A rational local energy for a cosh-type well in three-dimensional hyperbolic space

(a) A particle in three-dimensional hyperbolic space of curvature −1 has H = −∇² + V with V = 4 cosh⁴r + (1/4) cosh²r − 6 sech⁴r (ħ²/2m = 1), where r is the distance from a fixed point. E₀ is its lowest energy. Bound E₀ by Barta's inequality, with a polynomial factor in the positive function, and by a trial state.
(b) As in (a), with V = 4 cosh⁴r + 2 cosh²r − 6 sech⁴r.
(c) As in (a), with V = 4 cosh⁴r + 9 cosh²r − 6 sech⁴r.

Bounds are rounded outwards (lower ones down, upper ones up). Gaps and percentages come from the rounded numbers as printed.

(a) The ground state has no node, so work among radial states. Here ∇²ψ = ψ″ + 2ψ′ coth r, with weight sinh²r. Put y = sech²r ∈ (0, 1], so that y′ = −2y tanh r, tanh²r = 1 − y and V = 4/y² + 1/(4y) − 6y².

If ψ > 0 and U = Hψ/ψ, the energy of any gψ is ∫ψ²(g′² + Ug²) with the same weight, so E₀ ≥ inf U.

Take ψ = φ = sech⁵r. Then
  ψ′/φ = −5 tanh r
  ∇²ψ/φ = 15 − 30y
  U = 4/y² + 1/(4y) − 15 + 30y − 6y²
  y²(U − 23/2) = 4 + y/4 − 53y²/2 + 30y³ − 6y⁴ = (y − 3/4)²[y(21 − 6y) + 79/40] + (32/5)(y − 43/64)² ≥ 0
so E₀ ≥ 23/2 = 11.5.

Take ψ = (1 − 2y/5)φ with φ = sech⁶r. Then
  ψ′/φ = (16y/5 − 6) tanh r
  ∇²ψ/φ = 24 − 306y/5 + 144y²/5
  U = (4/y² − 27/(20y) − 241/10 + 306y/5 − 174y²/5 + 12y³/5)/(1 − 2y/5)
  y²(5 − 2y)(U − 145/12) = 20 − 27y/4 − 2171y²/12 + 1981y³/6 − 174y⁴ + 12y⁵ = (y − 2/3)²[(1 − y)[y(146 − 12y) + 191/6] + 6191/6048] + (52441/6048)(y − 542/687)² ≥ 0
so E₀ ≥ 145/12 > 12.08.

Upper bound. The mean energy of any trial state is at least E₀. The state ψ = (sech r)^a has ⟨yⁿ⁺¹⟩/⟨yⁿ⟩ = 2(a + n − 1)/(2a + 2n + 1), and kinetic energy 3a²/(2a + 1). So ⟨H⟩ = 3a²/(2a + 1) + (2a − 1)(2a − 3)/((a − 3)(a − 2)) + (2a − 1)/(8(a − 2)) − 24a(a − 1)/((2a + 1)(2a + 3)), which has a minimum near a = 6.32, and a = 6 gives E₀ ≤ 108/13 + 33/4 + 11/32 − 48/13 = 5495/416 < 13.21.

A more flexible state does better. Take ψ = (1 − 7y/10)φ with φ = sech⁸r, so that ψ′/φ = (7y − 8) tanh r. Averaging over the normalized φ², ⟨yⁿ⁺¹⟩/⟨yⁿ⟩ = 2(n + 7)/(2n + 17), so ⟨1/y²⟩ = 13/8, ⟨1/y⟩ = 5/4, ⟨y⟩ = 14/17, ⟨y²⟩ = 224/323, ⟨y³⟩ = 192/323 and ⟨y⁴⟩ = 3840/7429. Then
  norm = ⟨1 − 7y/5 + 49y²/100⟩ = 1 − 98/85 + 2744/8075 = 1509/8075
  kinetic = ⟨64 − 176y + 161y² − 49y³⟩ = 64 − 2464/17 + 36064/323 − 9408/323 = 512/323
  potential = ⟨4/y² − 107/(20y) + 161/100 + 49y/400 − 6y² + 42y³/5 − 147y⁴/50⟩ = 13/2 − 107/16 + 161/100 + 343/3400 − 1344/323 + 8064/1615 − 56448/37145 = 130737/156400
and E₀ ≤ (512/323 + 130737/156400)/(1509/8075) < 12.96.

So 12.08 ≤ E₀ ≤ 12.96, a gap of 6.0% of the zero-point energy (14.6). Numerically (uncertified) E₀ ≈ 12.898. On the same scale the lower bounds 11.50 and 12.08 miss it by 9.6% and 5.6%, and the upper bounds 13.21 and 12.96 by 2.1% and 0.42%.

(b) Put y = sech²r ∈ (0, 1], so that y′ = −2y tanh r, tanh²r = 1 − y and V = 4/y² + 2/y − 6y².

Take ψ = φ = sech⁵r. Then
  ψ′/φ = −5 tanh r
  ∇²ψ/φ = 15 − 30y
  U = 4/y² + 2/y − 15 + 30y − 6y²
  y²(U − 83/6) = 4 + 2y − 173y²/6 + 30y³ − 6y⁴ = (y − 3/4)²[y(21 − 6y) + 293/120] + (18/5)(y − 41/48)² ≥ 0
so E₀ ≥ 83/6 > 13.833.

Take ψ = (1 − 7y/16)φ with φ = (sech r)^(13/2). Then
  ψ′/φ = (119y/32 − 13/2) tanh r
  ∇²ψ/φ = 117/4 − 4667y/64 + 2261y²/64
  U = (4/y² + 1/(4y) − 241/8 + 4667y/64 − 2645y²/64 + 21y³/8)/(1 − 7y/16)
  y²(16 − 7y)(U − 29/2) = 64 + 4y − 714y² + 5073y³/4 − 2645y⁴/4 + 42y⁵ = (y − 2/3)²[(1 − y)[y(2253/4 − 42y) + 362/3] + 1319/72] + (49/8)(y − 38/63)² ≥ 0
so E₀ ≥ 29/2 = 14.5.

Upper bound. The state ψ = (sech r)^a has ⟨yⁿ⁺¹⟩/⟨yⁿ⟩ = 2(a + n − 1)/(2a + 2n + 1), and kinetic energy 3a²/(2a + 1). So ⟨H⟩ = 3a²/(2a + 1) + (2a − 1)(2a − 3)/((a − 3)(a − 2)) + (2a − 1)/(a − 2) − 24a(a − 1)/((2a + 1)(2a + 3)), which has a minimum near a = 6.49, and a = 7 gives E₀ ≤ 49/5 + 143/20 + 13/5 − 336/85 = 5303/340 < 15.598.

A more flexible state does better. Take ψ = (1 − 5y/8)φ with φ = sech⁸r, so that ψ′/φ = (25y/4 − 8) tanh r. Averaging over the normalized φ², ⟨yⁿ⁺¹⟩/⟨yⁿ⟩ = 2(n + 7)/(2n + 17), so ⟨1/y²⟩ = 13/8, ⟨1/y⟩ = 5/4, ⟨y⟩ = 14/17, ⟨y²⟩ = 224/323, ⟨y³⟩ = 192/323 and ⟨y⁴⟩ = 3840/7429. Then
  norm = ⟨1 − 5y/4 + 25y²/64⟩ = 1 − 35/34 + 175/646 = 78/323
  kinetic = ⟨64 − 164y + 2225y²/16 − 625y³/16⟩ = 64 − 2296/17 + 31150/323 − 7500/323 = 698/323
  potential = ⟨4/y² − 3/y − 15/16 + 25y/32 − 6y² + 15y³/2 − 75y⁴/32⟩ = 13/2 − 15/4 − 15/16 + 175/272 − 1344/323 + 1440/323 − 9000/7429 = 45811/29716
and E₀ ≤ (698/323 + 45811/29716)/(78/323) = 110027/7176 < 15.333.

So 14.500 ≤ E₀ ≤ 15.333, a gap of 5.5% of the zero-point energy. Numerically (uncertified) E₀ ≈ 15.2684. On the same scale the lower bounds 13.833 and 14.500 miss it by 9.4% and 5.0%, and the upper bounds 15.598 and 15.333 by 2.2% and 0.42%.

(c) Put y = sech²r ∈ (0, 1], so that y′ = −2y tanh r, tanh²r = 1 − y and V = 4/y² + 9/y − 6y².

Take ψ = φ = sech⁶r. Then
  ψ′/φ = −6 tanh r
  ∇²ψ/φ = 24 − 42y
  U = 4/y² + 9/y − 24 + 42y − 6y²
  y²(U − 185/8) = 4 + 9y − 377y²/8 + 42y³ − 6y⁴ = (y − 3/4)²[y(33 − 6y) + 143/64] + (225/64)(y − 53/60)² ≥ 0
so E₀ ≥ 185/8 > 23.12.

Take ψ = (1 − y/2)φ with φ = (sech r)^(23/3). Then
  ψ′/φ = (29y/6 − 23/3) tanh r
  ∇²ψ/φ = 391/9 − 207y/2 + 464y²/9
  U = (4/y² + 7/y − 863/18 + 207y/2 − 518y²/9 + 3y³)/(1 − y/2)
  y²(2 − y)(U − 95/4) = 8 + 14y − 2581y²/18 + 923y³/4 − 1036y⁴/9 + 6y⁵ = (y − 2/3)²[(1 − y)[y(910/9 − 6y) + 1711/108] + 223/108] + (10/243 − 5y/243) ≥ 0
so E₀ ≥ 95/4 = 23.75.

Upper bound. The state ψ = (sech r)^a has ⟨yⁿ⁺¹⟩/⟨yⁿ⟩ = 2(a + n − 1)/(2a + 2n + 1), and kinetic energy 3a²/(2a + 1). So ⟨H⟩ = 3a²/(2a + 1) + (2a − 1)(2a − 3)/((a − 3)(a − 2)) + 9(2a − 1)/(2(a − 2)) − 24a(a − 1)/((2a + 1)(2a + 3)), which has a minimum near a = 7.15, and a = 7 gives E₀ ≤ 49/5 + 143/20 + 117/10 − 336/85 = 8397/340 < 24.70.

So 23.75 ≤ E₀ ≤ 24.70, a gap of 5.4% of the zero-point energy (17.5). Numerically (uncertified) E₀ ≈ 24.511. On the same scale the lower bounds 23.12 and 23.75 miss it by 7.9% and 4.3%, and the upper by 1.1%.